14 + 7 unequal charges on the sphere S² with the logarithmic repulsion −ln r

21 classical particles lie on the unit sphere in ℝ³: 14 of kind A with charge q = 1 and 7 of kind B with charge q = 2. A pair at chord distance r has the energy qq′ times −ln r. Enclose the lowest total energy E₀.

Bounds are rounded outwards (lower ones down, upper ones up). Unless stated otherwise, gaps come from the printed bounds.

With t = x·y = 1 − r²/2, two unit charges have f(t) = −½ ln(2 − 2t). The zonal polynomials of S² are P₁ = t, P₂ = (3t² − 1)/2, P₃ = (5t³ − 3t)/2, P₄ = (35t⁴ − 30t² + 3)/8, … By the addition theorem, Σ_ij z_i z_j P_k(t_ij) ≥ 0 for any weights z.

First take z = q. Then any h = Σ c_k P_k ≤ f with c₁, c₂, … ≥ 0 gives E₀ ≥ [784c₀ − 42h(1)]/2, as Σq = 28 and Σq² = 42. That is the Delsarte–Yudin problem for M = 56/3 ≈ 18.667 equal particles. If their low multipoles vanished, a particle's partners would have Σ t^j = M⟨t^j⟩ − 1, with the uniform average ⟨t^j⟩, that is −1, 5.2222, −1, 2.7333, −1, 1.6667, … The best h of degree m touches f at the nodes t of their Gauss or Radau rule, with weights w, and proves 21 Σ w f. The table uses the unrounded t and w.
m | t (w) | f(t) | lower bound
1 | −0.057 (17.67) | −0.3741 | −138.8
2 | −1 (4.37), 0.253 (13.3) | −0.6931, −0.2005 | −119.6
3 | −0.609 (8.64), 0.473 (9.02) | −0.5844, −0.02660 | −111.13
4 | −1 (1.88), −0.354 (8.74), 0.565 (7.04) | −0.6931, −0.4982, 0.06928 | −108.60
5 | −0.805 (4.49), −0.124 (7.46), 0.620 (5.72) | −0.6420, −0.4052, 0.1366 | −107.579
6 | −1 (0.85), −0.679 (4.81), −0.040 (6.67), 0.634 (5.34) | −0.6931, −0.6058, −0.3661, 0.1553 | −107.404

A single h touches f at the same t for all pairs, whatever their charges. Instead give pairs of the kinds a and b their own h_ab = c_ab + Σ G_k[a, b] P_k ≤ f. If the matrices G_k are positive semidefinite, each multipole term T_k = ½ Σ_ij q_i q_j G_k[a_i, a_j] P_k(t_ij) is nonnegative, and E is a constant plus Σ_pairs qq′(f − h_ab) + Σ T_k. A certificate of degree 4, checked in interval arithmetic, is
h_AA = −0.23065 + 0.6604 P₁ + 0.2805 P₂ + 0.1302 P₃ + 0.0476 P₄
h_AB = −0.23375 + 0.6437 P₁ + 0.2595 P₂ + 0.1077 P₃ + 0.0325 P₄
h_BB = −0.23838 + 0.6275 P₁ + 0.2401 P₂ + 0.0896 P₃ + 0.0222 P₄
The G_k pass an exact positivity test, with determinants 5.1×10⁻⁵, 7.8×10⁻⁶, 6.7×10⁻⁵, 4.7×10⁻⁷. The constant is qq′c_ab for each pair, less ½q² Σ_k G_k[a, a] for each particle:
E₀ ≥ 91 × (−0.23065) + 196 × (−0.23375) + 84 × (−0.23838) − 7 × 1.1187 − 14 × 0.9794 = −108.37057.

Semidefinite programs give the best certificates. The middle columns are the dual optimum's nearest shell with at least 0.05 partners, as t (partners), and are uncertified.
degree | A around A | A around B | B around B | lower bound | seconds
1 | −0.018 (13) | −0.057 (14) | −0.098 (6) | −138.8 | 0.04
2 | 0.308 (10.31) | 0.252 (9.97) | 0.193 (4.85) | −119.5 | 0.07
4 | 0.644 (5.86) | 0.557 (4.66) | 0.466 (3.16) | −108.34 | 0.1
6 | 0.749 (3.47) | 0.619 (4.19) | 0.488 (2.51) | −106.938 | 0.2
8 | 0.75 (2.97) | 0.638 (4.4) | 0.502 (1.91) | −106.8260 | 0.2
13 | 0.752 (2.81) | 0.64 (4.51) | 0.512 (1.69) | −106.8053 | 0.4
22 | 0.753 (2.67) | 0.64 (4.73) | 0.511 (1.52) | −106.8051 | 0.8

The best of 800 numerical descents (point group C1) has its nearest pairs in these ranges (up to four in a row).
pairs | t (partners) | energy of all such pairs
A around A | 0.79 to 0.71 (3), 0.64 (0.14), 0.46 (0.14), 0.36 to 0.02 (3.43) | −23.00249
A around B | 0.68 to 0.6 (4), 0.2 to −0.12 (4.29), −0.19 (0.14), −0.25 to −0.85 (5) | −55.55040
B around B | 0.54 to 0.51 (2), −0.01 to −0.12 (1.71), −0.45 to −0.47 (0.57), −0.7 to −0.72 (0.86) | −28.22277
So −106.8051 ≤ E₀ ≤ −106.7756. Relative to the correlation energy (the 35.12 saved over random positions), the gap is 1.8% with a single h of degree 6, and with matrices 91% at degree 1, 36% at 2, 4.5% at 4, 0.46% at 6, 0.14% at 8, 0.085% at 13 and 0.084% at 22.

From unrounded values, the last gap comes from f − h on AA pairs (27%), f − h on AB pairs (16%), T₉ (12%), T₈ (11%) and other terms, each no larger (34% in all). In the degree-22 certificate, the top eigenvectors of G₁, G₂, …, times the charges, weight a B 1.93, 1.78, 1.56, 1.25, 0.86, 0.36 times as much as an A, against the charge ratio 2.